³³Si in Elliott's model with spin–orbit coupling: Casimir bounds

³³Si is modelled as six protons and eleven neutrons in the sd shell, a finite basis of six oscillator orbitals, outside ¹⁶O. In MeV,
H = −0.05 Q·Q − 0.5 Σl·s,
where Q = Σ √(16π/5) r²Y₂ is Elliott's quadrupole operator within the shell (oscillator length 1), and Σl·s is the spin–orbit coupling. Bound the ground-state energy E.

Bounds are rounded outwards (lower ones down, upper ones up). Gaps come from the printed numbers.

E is at least the sum of the terms' separate minima, which group theory bounds. Q·Q = 4C − 3L(L + 1) ≤ 4C, with the SU(3) Casimir C = λ² + μ² + λμ + 3λ + 3μ. The orbital symmetry is a Young diagram of 17 boxes, with at most four columns (for the four spin–isospin states), the first two holding at least 11. Its greatest C comes from giving its rows to orbitals (n_z, n_x, n_y) in an extreme order, with λ = Σ(n_z − n_x) and μ = Σ(n_x − n_y). For [4 4 4 2 2 1],
4·(2,0,0) + 4·(1,1,0) + 4·(0,2,0) + 2·(1,0,1) + 2·(0,1,1) + (0,0,2) = (14, 14, 6), so (λ, μ) = (0, 8) and C = 88.
Another order gives 4·(2,0,0) + 4·(1,1,0) + 4·(1,0,1) + 2·(0,2,0) + 2·(0,1,1) + (0,0,2) = (16, 10, 8), so (λ, μ) = (6, 2) and C = 76.
The six diagrams are:
diagram | quanta | (λ, μ) | C | −0.2 C
[4 4 4 2 2 1] | (14, 14, 6) | (0, 8) | 88 | −17.6
[4 4 3 3 2 1] | 4·(2,0,0) + 4·(1,1,0) + 3·(1,0,1) + 3·(0,2,0) + 2·(0,1,1) + (0,0,2) = (15, 12, 7) | (3, 5) | 73 | −14.6
[4 4 3 2 2 2] | 4·(2,0,0) + 4·(1,1,0) + 3·(1,0,1) + 2·(0,2,0) + 2·(0,1,1) + 2·(0,0,2) = (15, 10, 9) | (5, 1) | 49 | −9.8
[4 3 3 3 3 1] | 4·(2,0,0) + 3·(1,1,0) + 3·(1,0,1) + 3·(0,2,0) + 3·(0,1,1) + (0,0,2) = (14, 12, 8) | (2, 4) | 46 | −9.2
[4 3 3 3 2 2] | 4·(2,0,0) + 3·(1,1,0) + 3·(1,0,1) + 3·(0,2,0) + 2·(0,1,1) + 2·(0,0,2) = (14, 11, 9) | (3, 2) | 34 | −6.8
[3 3 3 3 3 2] | 3·(2,0,0) + 3·(1,1,0) + 3·(1,0,1) + 3·(0,2,0) + 3·(0,1,1) + 2·(0,0,2) = (12, 12, 10) | (0, 2) | 10 | −2

Next, l·s is 1 in d5/2, 0 in s1/2 and −3/2 in d3/2. Filling in that order with protons and with neutrons, Σl·s ≤ [6·1] + [6·1 + 2·0 + 3·(−3/2)] = 15/2. Together, E ≥ −17.6 − 0.5·(15/2) = −21.35 MeV.

The density-matrix conditions DQG (⟨O†O⟩ ≥ 0 for O quadratic in the nucleon operators) and T1, T2 (⟨O†O + OO†⟩ ≥ 0 for cubic O), averaged over isospin with ⟨T²⟩ ≥ 35/4, treat the terms together. The caps Q·Q ≤ 352 and Σl·s ≤ 15/2 can be added to them. Gaps to the best upper bound are shares of the quadrupole energy's cap, 17.6 MeV, and the relaxations' means are uncertified.
method | bound | gap | ⟨Q·Q⟩ | ⟨Σl·s⟩ | time
separate minima | ≥ −21.35 | 20% | – | – | –
DQG | ≥ −24.56 | 38% | 488.26 | 0.29 | 70 ms
DQG, caps | ≥ −20.01 | 12% | 352.00 | 4.81 | 80 ms
DQG, T1, T2 | ≥ −20.67 | 16% | 403.34 | 0.99 | 0.7 s
DQG, T1, T2, caps | ≥ −19.44 | 9.1% | 352.00 | 3.66 | 0.8 s
Hartree–Fock | ≤ −15.54 | – | 299.92 | 1.09 | 0.1 s
diagonalization | ≤ −17.83 | – | 346.91 | 0.97 | 0.2 s

The DQG optimum exceeds Q·Q's cap by 136.26. Adding one cap alone raises its bound to −20.01 for Q·Q, and the other changes nothing to these digits. With T1 and T2, the optimum exceeds Q·Q's cap by 51.34. Bounding only the mean of T² admits states of lower isospin, for which these caps needn't hold. In the best trial state, the terms fall short of their caps by 0.05·(352 − 346.91) ≈ 0.25 MeV (Q·Q) and 0.5·(7.5 − 0.97) ≈ 3.27 MeV (Σl·s). In all, −19.44 ≤ E ≤ −17.83 MeV, with the lower bound from the row for DQG, T1, T2 and caps, whose own certificate isn't printed. Since no other term can pass its cap, the ground state has ⟨Q·Q⟩ ≥ (17.83 − 0.5·(15/2))/0.05 ≥ 281.